Quantum Max Cut on a graph with 7 vertices and 13 edges

On 7 qubits, hᵢⱼ = (1 − SWAPᵢⱼ)/2 projects on a singlet. Bound the top eigenvalue λ of Σ hᵢⱼ over the 13 edges 1–2, 1–3, 2–3, 2–4, 2–6, 3–4, 3–6, 4–5, 4–6, 4–7, 5–6, 5–7, 6–7.

Bounds are rounded outwards (lower ones down, upper ones up). Percentages come from the printed bounds, and the share of λ that the matching achieves is rounded down.

Any state's score bounds λ from below. A maximum cut, {1,4,6} | {2,3,5,7}, misses 2–3, 4–6, 5–7, and scores 10/2 as a product state. Singlets on the matching 1–3, 4–7, 5–6 leave 1/4 on the other edges, and score 3 + 10/4 = 5.5.

From above, a star of d edges has Σh ≤ (d+1)/2, so the positive parts of 2⟨h⟩ − 1 form a fractional matching. Its dual, yᵢ + yⱼ ≥ 1 with y = 1/2 on every vertex, gives λ ≤ (13 + 3.5)/2 = 8.25.

Squares of Hermitian operators are nonnegative, and expand by h² = h and {hᵢⱼ, hᵢₖ} = (hᵢⱼ + hᵢₖ − hⱼₖ)/2. Images are under the 8 symmetries generated by (5 7), (4 6) and (2 3).
  (3 − 2(h₁₂ + h₁₃))² = 9 − 6(h₁₂ + h₁₃) − 2h₂₃, weight 16
  (7 − 4(h₁₂ + h₂₃) − 3(h₂₄ + h₂₆))² = 49 − 20(h₁₂ + h₂₃) − 16.5(h₂₄ + h₂₆) − 8h₁₃ − 6(h₁₄ + h₁₆ + h₃₄ + h₃₆) − 4.5h₄₆, weight 6, 2 images
  (6 − 2(h₂₄ + h₃₄) − 3(h₄₅ + h₄₆ + h₄₇))² = 36 − 9(h₂₄ + h₃₄) − 12(h₄₅ + h₄₆ + h₄₇) − 2h₂₃ − 3(h₂₅ + h₂₆ + h₂₇ + h₃₅ + h₃₆ + h₃₇) − 4.5(h₅₆ + h₅₇ + h₆₇), weight 11, 2 images
  (3 − 2(h₄₅ + h₄₇ + h₅₇))² = 9 − 6(h₄₅ + h₄₇ + h₅₇), weight 14, 2 images
The weighted sum is ≥ 0, with constant 16×9 + 2×6×49 + 2×11×36 + 2×14×9 = 1776. Dropping non-edges, each coefficient of −h should reach 267:
  1–2, 1–3: 16×6 + 6×20 + 6×8 = 264, short by 3 each
  2–3: 16×2 + 2×6×20 + 2×11×2 = 316
  2–4, 2–6, 3–4, 3–6: 6×16.5 + 6×6 + 11×9 + 11×3 = 267
  4–5, 4–7, 5–6, 6–7: 11×12 + 11×4.5 + 14×6 = 265.5, short by 1.5 each
  4–6: 2×6×4.5 + 2×11×12 = 318
  5–7: 2×11×4.5 + 2×14×6 = 267
Since h ≤ 1, λ ≤ (1776 + 12)/267 < 6.6967.

Diagonalization certifies 6.38294 ≤ λ ≤ 6.38295. Measured from the lower end, the stars are 29% off and these squares 4.9%. At level k of a hierarchy, a semidefinite program finds the best sum of squares of degree-k polynomials in Paulis or swaps:
  Pauli level 1 (9 moments): λ ≤ 8.5001, 33% off
  swap level 1 (36 moments): λ ≤ 6.4455, 0.98% off
  Pauli level 2 (36 moments): λ ≤ 6.3987, 0.25% off
  swap level 2 (59 moments, 0.3 s): λ ≤ 6.38295, <0.001% off

Uncertified ⟨h⟩ at swap level 1 (in brackets, the top eigenstate), for one edge of each symmetry class: 0.73 (0.72) on 1–2, 0.00 (0.00) on 2–3, 0.60 (0.59) on 2–4, 0.60 (0.64) on 4–5, 0.00 (0.00) on 4–6, 0.17 (0.00) on 5–7. The relaxation puts 7.598 on the 21 pairs within {1…7}, where a total spin ≥ 1/2 allows (7 − 1)(7 + 3)/8 = 7.5. That constraint alone gives 6.4029, closing 68% of the gap.

Total spin 7/2 scores 0. For each lower total spin S, the top eigenvalue, and its bound from swap level 1 with ⟨hS²⟩ = S(S+1)⟨h⟩ imposed:
  S = 5/2, irrep [6,1], dimension 7 − 1 = 6: x/2 ≈ 3.162, where x³ − 11x² + 34x − 28 = 0; bound 3.162
  S = 3/2, irrep [5,2], dimension 21 − 7 = 14: 5.305; bound 5.310
  S = 1/2, irrep [4,3], dimension 35 − 21 = 14: x/2 ≈ 6.383, where x⁴ − 34x³ + 415x² − 2146x + 3940 = 0; bound 6.390
Only S = 1/2 has a bound reaching λ.

By the printed squares alone, the matching achieves 5.5/6.6967 ≥ 82.1% of λ.